Resonant atoms and molecules on the chain at filling 1

Each site of the infinite chain holds any number of atoms a and molecules b, with n = n_a + 2n_b. A site has 2 neighbours.
H = −Σ_⟨ij⟩ K_ij + Σ u_i, with K_ij = a_i†a_j + ½b_i†b_j + h.c. and u = 8n(n − 1) − 8n_b − 4(b†a² + h.c.).
Bound e, the lowest energy per site at mean density ⟨n⟩ = 1.

Bounds and percentage ranges are rounded outwards (lower ends down, upper ends up). Gaps and other percentages come from the printed numbers.

Anderson's bound writes H as a sum of overlapping cluster Hamiltonians h, each at least its lowest level. A chemical potential handles the density: replacing u by v = u − n shifts e by −1. Each h conserves N = Σ n, so small N can be diagonalized (levels at or near the minimum are rounded down, to certified floors). For the tail of large N, h is bounded by a sum of one-site floors, since ±K_ij ≤ n_i + n_j, and b†a² + h.c. ≤ 4n_b + ¼n_a(n_a − 1) gives u ≥ −19n + 7n².
A bond has h = −K₁₂ + ½(v₁ + v₂). On |b, 0⟩, |a, a⟩, |a², 0⟩ (symmetrized) it is [5/2, 0, −2√2; 0, −1, −2; −2√2, −2, 7]. For N = 0…6 the lowest levels are 0, −1.5, −1.6015, 0.333, 2.938, 15.177, 29.327. For whole n the floor is 3.5n² − 11n ≥ 10n − 31.5 on each end, so h ≥ 10N − 63, which is at least 7 from N = 7 on. So e ≥ 1 − 1.6015 ≥ −0.602.

For the star of bonds around a site, let h be 0.63u − 1.72n at the centre, plus the mean of 0.37u − 0.61n − K over its 2 neighbours. For N = 0…6 the lowest levels are 0, −2.013, −2.559, −2.7703, −2.151, −1.336, 0.277, and none is below 5.082 from there to N = 10. For whole n the floor is 4.41n² − 14.69n ≥ 8n − 28.38 on the centre and 1.295n² − 4.32n ≥ 8n − 29.225 on each of 2 tips, so h ≥ 8N − 86.83, which is at least 1.17 from N = 11 on. The stars add up to H with u replaced by u − 2.33n, so e ≥ 2.33 − 2.7703 ≥ −0.441.

Trial states bound e from above. The best Gutzwiller product of one-site states that was found has probabilities P(0), P(1), … ≈ 0.059, 0.882, 0.059, <0.001, … with |⟨a⟩| = 0.45 and |⟨b⟩| = 0.05. From its unrounded amplitudes, on-site energy 0.363 and hopping −0.411 give e ≤ −0.048. Products of clusters of 2 sites, holding 1/2 of the bonds, give −0.164. A pair gas starts from n = 1 everywhere, each site in its lowest state, with energy 0. Exciting a bond to the normalized first-order correction to its two sites costs Δ = 8, with matrix element τ = 1.633. Let ψ be the square root of a distribution that excites disjoint bonds with weight y² each, y = 0.18. As ψ ≥ 0 and no off-diagonal element of H is positive, other hops can be dropped, and a bond that is excited with probability w adds at most w(Δ − 2τ/y). The monomer–dimer recursion gives w ≥ 0.02955. With 1 bond per site that adds at most −0.299, so e ≤ −0.299. Matrix-product states of bond dimension 2, 4, 8 and 12 give −0.191, −0.331, −0.332 and −0.332.

In the table, a cluster's bonds first have equal weights within a class, each with its share of its ends. Then each u, n and bond gets its own weight. The chemical potential is optimized for every entry. Sectors up to the listed N are certified one by one, on symmetric states, which hold the lowest level by Perron–Frobenius. Gaps from the reweighted bounds to −0.332 are relative to T = 0.655, the size of the hopping energy in the matrix-product state.
clusters | sites | N ≤ | states in the largest sector | e ≥ (equal) | e ≥ (reweighted) | gap | seconds
bonds | 2 | 18 | 195 | −0.602 | −0.602 | 41% | 0.1
stars | 3 | 11 | 458 | −0.448 | −0.441 | 17% | 0.3
4 consecutive sites | 4 | 14 | 7280 | −0.408 | −0.388 | 8.5% | 1

Once averaged over the lattice's symmetries, a state has the same ⟨n⟩, ⟨u⟩ and ⟨K⟩ throughout each class, and reweighting exploits that. The optimum of the equally weighted 4 consecutive sites has these uncertified averages:
part | averages | its best share of the class's u or K
α: 2 sites of degree 1 | ⟨n⟩ = 1.00, ⟨u⟩ = 0.340 | 0.15
β: 2 sites of degree 2 | ⟨n⟩ = 1.00, ⟨u⟩ = 0.402 | 0.85
2 bonds α–β | ⟨K⟩ = 0.85 | 0.50
1 bond β–β | ⟨K⟩ = 0.67 | 0.50
After reweighting, ⟨u⟩ = 0.366 to 0.377 on sites and ⟨K⟩ = 0.76 on bonds. Leaving the weights of n, of u or of the bonds unoptimized gives −0.394, −0.402 or −0.407. With all weights free, also making equivalent sites agree on every P(n) up to n = 4 gives −0.376. Thus −0.376 ≤ e ≤ −0.332, and the Gutzwiller bound is too high by 43% to 51% of T.

With the hopping scaled by s, using reweighted 4 consecutive sites:
s | e ≥ | Gutzwiller e ≤
1/4 | −0.025 | 0.000
1/2 | −0.098 | 0.000
3/4 | −0.219 | 0.000
5/4 | −0.599 | −0.187
3/2 | −0.848 | −0.380
2 | −1.431 | −0.868
As e is concave in s, the true hopping energy at s = 1 is at least (−0.848 + 0.332)/0.5 = −1.032 and at most (−0.332 + 0.098)/0.5 = −0.468.